Borromean windows of AABB and its parts, in Gaussian wells

Particles move in the three-dimensional continuum at zero total momentum, with H = Σkᵢpᵢ² + gΣxᵢⱼ v(rᵢⱼ), p = −i∇ and v(r) = −exp(−r²). Here k = ħ²/2m is 1/3 for A and 1 for B, and x is 0.4 for AA, 1 for AB and 0 for BB. Like particles are bosons. For AAB, ABB and AABB, numbered as written, bound the critical g above which H has negative spectrum. Which can be bound while none of their parts is?

Bounds are rounded outwards (lower ones down, upper ones up), which can only narrow a proved window. The table's ratios come from the printed bounds, and are also rounded outwards.

Counting nodes at zero energy shows that p² + gv first binds at g₀ ∈ [2.684, 2.6841]. So a pair binds at g₀(kᵢ + kⱼ)/x, which is in [4.473, 4.474] for AA and [3.578, 3.579] for AB.
If the kinetic energy T is at least Σaᵢⱼpᵢⱼ², with each pᵢⱼ conjugate to rᵢⱼ, then H ≥ 0 for g ≤ g₀ min(a/x). The naive shares (kᵢ + kⱼ)/(number of bodies − 1) drop each pair's overall motion, and Hall and Post's (kᵢ + kⱼ)(mᵢ + mⱼ)/Σm do not. Better still, take a simplex with squared edges Dᵢⱼ, put (Dⱼₗ − Dᵢₗ)/2Dᵢⱼ of each spectator's pₗ into pᵢⱼ, match T whenever pᵢ = −pⱼ and the rest vanish, and tune D until a is nearly proportional to x. Shares and their equations are exact rationals, used unrounded, and decimals of a/x are rounded down. In the other direction, a trial state has negative energy above g = ⟨T⟩/⟨−Σxv⟩.

AAB. For AA and AB, the naive a/x = (5/6, 2/3) gives 1.789, and Hall and Post's (10/7, 16/21) gives 2.044. Edges D₁₂ = 17 and D₁₃ = 21 give p₁₂ = (p₁ − p₂)/2 and p₁₃ = (p₁ − p₃)/2 + (2/21)p₂. Matching needs
a₁₂ + 0.3277 a₁₃ ≈ 0.6667
(1/4) a₁₂ + 1.3543 a₁₃ ≈ 1.333
so T ≈ 0.3662 p₁₂² + 0.9169 (p₁₃² + p₂₃²). Now a/x ≥ (0.9155, 0.9169), and nothing binds up to 2.457. A Gaussian with ⟨r²⟩ ≈ (2.58, 3.11) has ⟨T⟩ ≤ 1.645 and ⟨Σxv⟩ ≤ −0.4598, so its energy is negative from g = 3.578.

ABB. For AB, the naive a/x = 2/3 gives 1.789, and Hall and Post's 16/15 gives 2.862. Edges D₁₂ = 35 and D₂₃ = 61 give p₁₂ = (p₁ − p₂)/2 + (13/35)p₃ and p₂₃ = (p₂ − p₃)/2. Matching needs
1.0165 a₁₂ + (1/4) a₂₃ ≈ 1.333
1.5188 a₁₂ + a₂₃ ≈ 2
so T ≈ 1.309 (p₁₂² + p₁₃²) + 0.01260 p₂₃². Now a/x ≥ 1.308, and nothing binds up to 3.510. A Gaussian with ⟨r²⟩ ≈ (3.00, 5.24) has ⟨T⟩ ≤ 1.969 and ⟨Σxv⟩ ≤ −0.3849, so its energy is negative from g = 5.116.

AABB. For AA and AB, the naive a/x = (5/9, 4/9) gives 1.192, and Hall and Post's (5/4, 2/3) gives 1.789. Edges D₁₂ = 39, D₁₃ = 61 and D₃₄ = 95 give p₁₂ = (p₁ − p₂)/2, p₁₃ = (p₁ − p₃)/2 + (11/61)p₂ + (17/61)p₄ and p₃₄ = (p₃ − p₄)/2. Matching needs
a₁₂ + 0.4088 a₁₃ ≈ 0.6667
(1/4) a₁₂ + 1.5215 a₁₃ + (1/4) a₃₄ ≈ 1.333
2.4254 a₁₃ + a₃₄ ≈ 2
so T ≈ 0.3315 p₁₂² + 0.8201 (p₁₃² + p₁₄² + p₂₃² + p₂₄²) + 0.01102 p₃₄². Now a/x ≥ (0.8286, 0.8200), and nothing binds up to 2.200. A Gaussian with ⟨r²⟩ ≈ (2.13, 3.16, 4.88) has ⟨T⟩ ≤ 2.691 and ⟨Σxv⟩ ≤ −0.8361, so its energy is negative from g = 3.219.

Sums of correlated Gaussians (their number and time in brackets) give upper bounds. A cluster also has negative spectrum once any part of it does, which gives the better upper bound 3.579 for ABB (from AB). The last column is the critical g relative to the g at which one of the cluster's pairs first binds, so it is at most 1.
cluster | critical g ≥ | ≤, small basis | ≤, large basis | ratio
AAB | 2.457 | 2.944 (8, 0.1 s) | 2.930 (32, 1 s) | [0.686, 0.819]
ABB | 3.510 | 3.589 (8, 0.1 s) | 3.581 (32, 0.9 s) | [0.980, 1.000]
AABB | 2.200 | 2.700 (10, 0.4 s) | 2.692 (48, 7.0 s) | [0.614, 0.753]
AAB is bound with no bound part for 2.930 < g ≤ 3.578. For ABB no window below the pair's 3.578 is proved. AABB has negative spectrum before any pair does, but AAB is only excluded up to 2.457, so which of them binds first is undecided.